Temple and Schur bounds for Cr₅ as a square pyramid

All 5 sites are Cr³⁺ (s = 3/2). H = Σ J Sᵢ·Sⱼ over 8 bonds (model values, cm⁻¹):
J = 16 on 1–5, 2–5, 3–5, 4–5
J = 8 on 1–2, 1–4, 3–4
J = 7 on 2–3
Bound E(S), the lowest energy of total spin S, and find the ground state's spin.

Bounds are rounded outwards (lower ones down, upper ones up), and the terms of Schur's sum are rounded up. Errors and differences come from the printed numbers.

With S(…) summing spins, H is H₀ = 8 S(1,3)·S(2,4) + 16 S(1,2,3,4)·S₅ plus V = −S₂·S₃. If S(1,3), S(2,4) and S(1,2,3,4) have spins a, b and c, H₀ has Kambe's levels ε = −4 a(a+1) − 4 b(b+1) − 4 c(c+1) + 8 S(S+1) − 30. Also −S₂·S₃ ≥ −(3/2)×(3/2) = −2.25.

By Weyl, a sector's nth level is at least its nth ε − 2.25; ρ is this bound for n = 2. Its first Kambe state has ⟨H⟩ = η ≥ E, where each bond of V adds J × projection factors × the dot product of the groups it joins. V's squared elements w to other states follow from 6j symbols, and only nonzero ones are listed. Temple gives E ≥ η − Σw/(ρ − η) if η < ρ. The Schur complement gives E ≥ L if L < ρ and Σ w/(ε − 2.25 − L) ≤ η − L.

S = 3/2, 34 multiplets: (a, b, c) = (3, 3, 3) at ε = −144, (3, 3, 2) at −120, (2, 3, 3) at −120, (3, 2, 3) at −120, …
  η = −144 − 1×(1/2)×(1/2)×(−6) = −142.5, and ρ = −122.25.
  To (2, 3, 3) at −120: w = 9/8 = 1.125
  To (3, 2, 3) at −120: w = 9/8 = 1.125
  To (2, 2, 3) at −96: w = 27/80 = 0.3375
  Temple: E ≥ −142.5 − 2.5875/20.25 ≥ −142.628.
  Schur: L = −142.619 works, as 1.125/20.369 + 1.125/20.369 + 0.3375/44.369 ≤ 0.05524 + 0.05524 + 0.00761 = 0.11809 ≤ 0.119.

S = 1/2, 20 multiplets: (a, b, c) = (3, 3, 2) at ε = −144, (3, 3, 1) at −128, (2, 3, 2) at −120, (3, 2, 2) at −120, …
  η = −144 − 1×(1/2)×(1/2)×(−9) = −141.75, and ρ = −130.25.
  To (2, 3, 2) at −120: w = 27/40 = 0.675
  To (3, 2, 2) at −120: w = 27/40 = 0.675
  To (2, 2, 2) at −96: w = 27/50 = 0.54
  Temple: E ≥ −141.75 − 1.89/11.5 ≥ −141.915.
  Schur: L = −141.832 works, as 0.675/19.582 + 0.675/19.582 + 0.54/43.582 ≤ 0.0345 + 0.0345 + 0.0124 = 0.0814 ≤ 0.082.

Diagonalization certifies −142.604573 ≤ E(3/2) ≤ −142.604572. Errors from that upper end, relative to η − E ≈ −142.5 + 142.604572 = 0.104572, with Schur and Ritz keeping the lowest Kambe states exactly:
  Weyl: ≥ −146.25 (3486%)
  Temple: ≥ −142.628 (22%)
  1 state: ≥ −142.619 (14%), ≤ −142.5 (100%)
  4 states: ≥ −142.60508 (0.49%), ≤ −142.5951 (9.1%)
  7 states: ≥ −142.60501 (0.42%), ≤ −142.5953 (8.9%)
  13 states: ≥ −142.604576 (<0.01%), ≤ −142.604513 (0.056%)
Second-order perturbation theory, −142.5 − 1.125/24 − 1.125/24 − 0.3375/48 ≈ −142.6008, is too high by 3.6% of η − E.

For other spins Weyl gives E(5/2) ≥ −138.25 from (3, 3, 4), E(7/2) ≥ −122.25 from (3, 3, 5), E(9/2) ≥ −98.25 from (3, 3, 6), and no less for the rest. So S = 3/2 is lowest, by between −141.832 + 142.604572 = 0.772572 and −141.75 + 142.604573 = 0.854573 cm⁻¹.